How low can the lattice energy of rigid-ion Zn₄P₂S be, over all crystal structures?

Ions are modelled as classical hard spheres with central point charges: Zn²⁺ of radius 0.6 Å, P³⁻ of radius 2.1 Å and S²⁻ of radius 1.85 Å. Two ions that don't overlap have the energy Z_i Z_j/r, with r in Å, so the unit is e²/(4πε₀ Å), about 14.4 eV. The radii only define a model, which needn't reproduce a real compound. Bound E₀, the infimum of the Ewald energy per formula unit over all periodic arrangements with the composition Zn₄P₂S, at any density and with any cell.

Bounds are rounded outwards (lower ones down, upper ones up), and the separate crystals' energies up. Gaps come from the printed bounds, as does the final percentage saved, which is rounded up.

Onsager spreads each charge over its ion's surface. By Newton's theorem no pair energy changes, and the total with the self-energies Z²/(2R) is a nonnegative field energy. So E₀ ≥ −(16/0.6 + 18/2.1 + 4/1.85)/2 ≈ −(26.6667 + 8.5714 + 2.1622)/2 ≥ −18.71. Shells of like sign may overlap, since that only lowers their repulsion. So the cations' shells can grow by δ if the anions' shrink by δ. The best δ solves 16/(0.6 + δ)² = 18/(2.1 − δ)² + 4/(1.85 − δ)², and δ = 0.62 gives E₀ ≥ −(16/1.22 + 18/1.48 + 4/1.23)/2 ≈ −(13.1148 + 12.1622 + 3.252)/2 ≥ −14.27.

The contact distances are Zn–Zn 1.2, Zn–P 2.7, Zn–S 2.45, P–P 4.2, P–S 3.95, S–S 3.7, and the radius ratios are 0.29 and 0.32. Each structure type (or its antitype) below has its free parameters tuned within a range and is shrunk until ions touch. Only the nearest shells are listed.
type | P around Zn | S around Zn | touching, to 0.5% | volume (Å³) | E, at most
spinel | 3 at 2.71, 1 at 4.63 | 1 at 3.09, 3 at 5.04 | Zn–P, P–P | 210 | −11.412
K₂NiF₄ (c/a = 2.96) | 0.5 at 2.70, 2 at 3.23 | 1.5 at 2.45, 4 at 5.48 | Zn–P, Zn–S, P–P | 175 | −10.993
The first is Fd-3m (origin choice 1) with a = 11.88, S at (0, 0, 0), P at (5/8, 5/8, 5/8), Zn at (0.4, 0.4, 0.4). Separate crystals, Zn₃P₂ (La₂O₃ type, −9.021738) + ZnS (wurtzite type, −2.683264), give −11.705, which is lower.
The spinel type lies 2.858 above the better smearing bound. No shells overlap in it, so all of that is field energy.

More generally, replace each pair energy by a smooth h_ij(r) that is no larger beyond contact. If the matrix of Fourier transforms ĥ_ij(k) is positive semidefinite, the sum of h over all pairs and self-pairs is a sum of squares over k, so E₀ ≥ −[4h_ZnZn(0) + 2h_PP(0) + h_SS(0)]/2. A semidefinite program takes h_ij as a Gaussian-smoothed pair energy plus a polynomial in r² times a Gaussian, and interval arithmetic verifies it. Its dual is the relaxed optimum, a set of neighbour shells (uncertified, and counted only above 0.02 neighbours) that no crystal need have. Gaps are relative to the best lattice energy found.
method | P touching Zn | S touching Zn | h_ZnZn(0), h_PP(0), h_SS(0) | lower bound | gap | seconds (per Gaussian width)
ionic radii | – | – | 6.667, 4.286, 2.162 | −18.71 | 60% | –
shifted radii | – | – | 3.279, 6.081, 3.252 | −14.27 | 22% | –
degree 3 | 3.94 | 1.52 | 2.568, 6.013, 3.272 | −12.79 | 9.3% | 0.3
degree 7 | 3.55 | 1.31 | 2.4744, 5.8714, 3.1440 | −12.393 | 5.9% | 0.5
degree 15 | 3.52 | 1.28 | 2.452, 5.883, 3.138 | −12.356 | 5.6% | 1.1
degree 23 | 3.52 | 1.28 | 2.451, 5.883, 3.138 | −12.354 | 5.5% | 1.8
So −12.354 ≤ E₀ ≤ −11.705.

nearest shells | relaxed optimum | spinel type
Zn around Zn | 10.8 at 3.57, 5.49 at 4.73 | 3 at 3.36, 6 at 4.24
P around Zn | 3.52 at 2.70, 6.03 at 4.73 | 3 at 2.71, 1 at 4.63
S around Zn | 1.28 at 2.45, 2.4 at 4.45 | 1 at 3.09, 3 at 5.04
P around P | 9.13 at 4.20, 7.52 at 6.39 | 6 at 4.20, 12 at 7.27
S around P | 5.2 at 3.95, 0.067 at 6.11 | 6 at 4.92, 8 at 7.72
S around S | 0.13 at 3.70, 6.16 at 5.84 | 4 at 5.14, 12 at 8.40
Without the hard cores between like charges, the bound falls to −12.74, and the optimum has P–P pairs at 3.81 and P–S pairs at 3.49.

So forming Zn₄P₂S from the separate crystals above can save at most 5.6% of their lattice energy.